Cutting a C₁₄H₁₂ cation with two hexagons into fragments: lower bounds in the extended Hubbard model

The neutral parent is C₁₄H₁₂, with the SMILES C=CC(=C)c1ccc2ccccc2c1. Its 14 carbons, numbered in that order, have one π orbital each, and the 15 bonds are 1–2–3–4, 5–6–…–14, 3–5, 5–14 and 8–13. The Hamiltonian is H = −Σ tᵢⱼhᵢⱼ + U Σ nᵢ↑nᵢ↓ + V Σ (nᵢ − 1)(nⱼ − 1), where hᵢⱼ = Σσ (c†ᵢσ cⱼσ + h.c.) hops along a bond. The hopping tᵢⱼ is 1.1 on 1–2 and 3–4, 0.9 on 2–3 and 3–5, and 1 on the other bonds, with U = 3 and V = 0.5 on the bonds.

We bound E₀, the lowest energy of this finite lattice model with 13 π electrons, using interacting pieces of at most six atoms.

Bounds are rounded outwards (lower ones down, upper ones up). Gaps and percentages come from the printed numbers.

From above, the best determinant found gives −10.747 and a matrix-product state of bond dimension 200 gives E₀ ≤ −12.129, with a hopping energy of −16.7. For a lower bound, put xᵢ = nᵢ − 1 and qᵢ = xᵢ²/2. Since Σxᵢ = −1, the on-site terms equal 3Σqᵢ − 1.5, and any multiple μ(Σxᵢ + 1) can be subtracted. If H is cut into pieces, E₀ is at least the sum of their lowest eigenvalues, each taken over all electron numbers N and spins S (Anderson's bound).

Start with the bonds. Each term is shared equally among those of the 15 pieces that contain it. Here μ = −2.4, which leaves a constant of 0.9. Like pieces share a row.

piece | how many | N, S | energy ≥
−1.1h₁₂ + 3q₁ + 1.5q₂ + 2.4x₁ + 1.2x₂ + 0.5x₁x₂ | 1 | 1, 1/2 | −1.798
−0.9h₂₃ + 1.5q₂ + q₃ + 1.2x₂ + 0.8x₃ + 0.5x₂x₃ | 1 | 2, 0 | −1.493
−1.1h₃₄ + q₃ + 3q₄ + 0.8x₃ + 2.4x₄ + 0.5x₃x₄ | 1 | 2, 0 | −1.862
−0.9h₃₅ + q₃ + q₅ + 0.8(x₃ + x₅) + 0.5x₃x₅ | 1 | 2, 0 | −1.568
−h₅₆ + q₅ + 1.5q₆ + 0.8x₅ + 1.2x₆ + 0.5x₅x₆ | 6 | 2, 0 | −1.687
−h₆₇ + 1.5(q₆ + q₇) + 1.2(x₆ + x₇) + 0.5x₆x₇ | 4 | 2, 0 | −1.562
−h₈,₁₃ + q₈ + q₁₃ + 0.8(x₈ + x₁₃) + 0.5x₈x₁₃ | 1 | 2, 0 | −1.766

So E₀ ≥ 0.9 − 1.798 − 1.493 − 1.862 − 1.568 − 6×1.687 − 4×1.562 − 1.766 = −23.957. The pieces' ground states disagree: ⟨q₃⟩ is 0.207 in {2, 3} but 0.234 in {3, 4} (the trial state has 0.173). Moving a little of a term to the piece where it contributes the higher energy raises the sum.

The next table tunes the shares, then adds a free-electron piece that spans the whole graph (its minimum is −Σ|one-electron levels|), and then lets overlapping pieces trade terms Sᵢ·Sⱼ, xᵢxⱼ and longer hops that cancel in the sum. Each entry has its own tuned μ. A piece that lies inside a larger one is dropped. A linking piece is a bond that those rings miss, with its neighbours if that makes at most six.

pieces | how many | atoms in each | equal | tuned | free piece | trades | gap/hopping energy | seconds
bonds | 15 | 2 | −23.92 | −23.61 | −16.55 | −16.55 | 26% | 3.6
stars (an atom and its neighbours) | 12 | 3–4 | −15.33 | −14.13 | −14.08 | −13.83 | 10% | 5.6
connected triples | 20 | 3 | −16.94 | −15.71 | −14.83 | −14.49 | 14% | 9.3
hexagons with linking pieces | 4 | 5–6 | −14.23 | −13.60 | −13.37 | −13.04 | 5.5% | 19
connected sets of four | 30 | 4 | −16.80 | −13.83 | −13.80 | −13.37 | 7.4% | 43
bonds with all their neighbours | 13 | 4–6 | −15.19 | −13.59 | −13.57 | −13.00 | 5.2% | 38

For the bonds with all their neighbours, the three steps remove 52%, 1% and 19% of the equal shares' gap.

Here is a whole certificate on the hexagons with linking pieces, with the shares from the column “free piece” rounded. Here μ = −1.05, which leaves a constant of −0.45. A piece's slack is its mean in the trial state less its bound.

piece | copies | N, S | energy ≥ | slack
−1.1h₁₂ − 0.8h₂₃ − 0.75h₃₄ − 0.4h₃₅ + 3q₁ + 2.95q₂ + 2.15(q₃ + q₄) + 0.4q₅ + 1.05(x₁ + x₂) + 0.7x₃ + 0.75x₄ + 0.05x₅ + 0.5(x₁x₂ + x₂x₃) + 0.35x₃x₄ + 0.2x₃x₅ | 1 | 4, 0 | −2.616 | 0.118
−0.1h₂₃ − 0.3h₃₄ − 0.4h₃₅ − 0.25(h₅₆ + h₅,₁₄) + 0.05q₂ + 0.85(q₃ + q₄) + 1.35q₅ + 0.25q₆ + 0.3q₁₄ + 0.35x₃ + 0.3(x₄ + x₅) + 0.05x₆ + 0.1x₁₄ + 0.15(x₃x₄ + x₅x₆ + x₅x₁₄) + 0.3x₃x₅ | 1 | 6, 0 | −1.016 | 0.135
−0.6h₅₆ − 0.55h₅,₁₄ − 0.9h₆₇ − 0.65h₇₈ − 0.3h₈,₁₃ − 0.5h₁₃,₁₄ + 1.25q₅ + 2.75q₆ + 3q₇ + 1.45(q₈ + q₁₃) + 2.7q₁₄ + 0.6x₅ + 0.9x₆ + 0.95x₇ + 0.45x₈ + 0.5x₁₃ + 0.85x₁₄ + 0.35(x₅x₆ + x₅x₁₄) + 0.5(x₆x₇ + x₇x₈ + x₁₃x₁₄) + 0.2x₈x₁₃ | 1 | 5, 1/2 | −2.675 | 0.408
−0.65h₈₉ − 0.3h₈,₁₃ − 0.9(h₉,₁₀ + h₁₁,₁₂) − 0.95h₁₀,₁₁ − 0.6h₁₂,₁₃ + 1.55(q₈ + q₁₃) + 3(q₉ + q₁₀ + q₁₁ + q₁₂) + 0.5(x₈ + x₁₃) + x₉ + x₁₀ + x₁₁ + x₁₂ + 0.5(x₈x₉ + x₉x₁₀ + x₁₀x₁₁ + x₁₁x₁₂ + x₁₂x₁₃) + 0.3x₈x₁₃ | 1 | 6, 0 | −3.281 | 0.301
−0.05(h₃₄ + h₁₀,₁₁) − 0.1(h₃₅ + h₆₇ + h₉,₁₀ + h₁₁,₁₂) − 0.15h₅₆ − 0.2h₅,₁₄ − 0.35(h₇₈ + h₈₉) − 0.4(h₈,₁₃ + h₁₂,₁₃) − 0.5h₁₃,₁₄ + 0.1(x₅ + x₆ + x₇ + x₈ + x₁₄) + 0.05(x₉ + x₁₀ + x₁₁ + x₁₂ + x₁₃) | 1 | free | −3.378 | 0.323

So E₀ ≥ −0.45 − 2.616 − 1.016 − 2.675 − 3.281 − 3.378 = −13.416. The slacks add up to 1.285, which is this certificate's gap up to rounding, and 32% of that lies in the piece on {5, 6, 7, 8, 13, 14}. The best entry in the table of all the cuts gives −13.00 ≤ E₀ ≤ −12.129.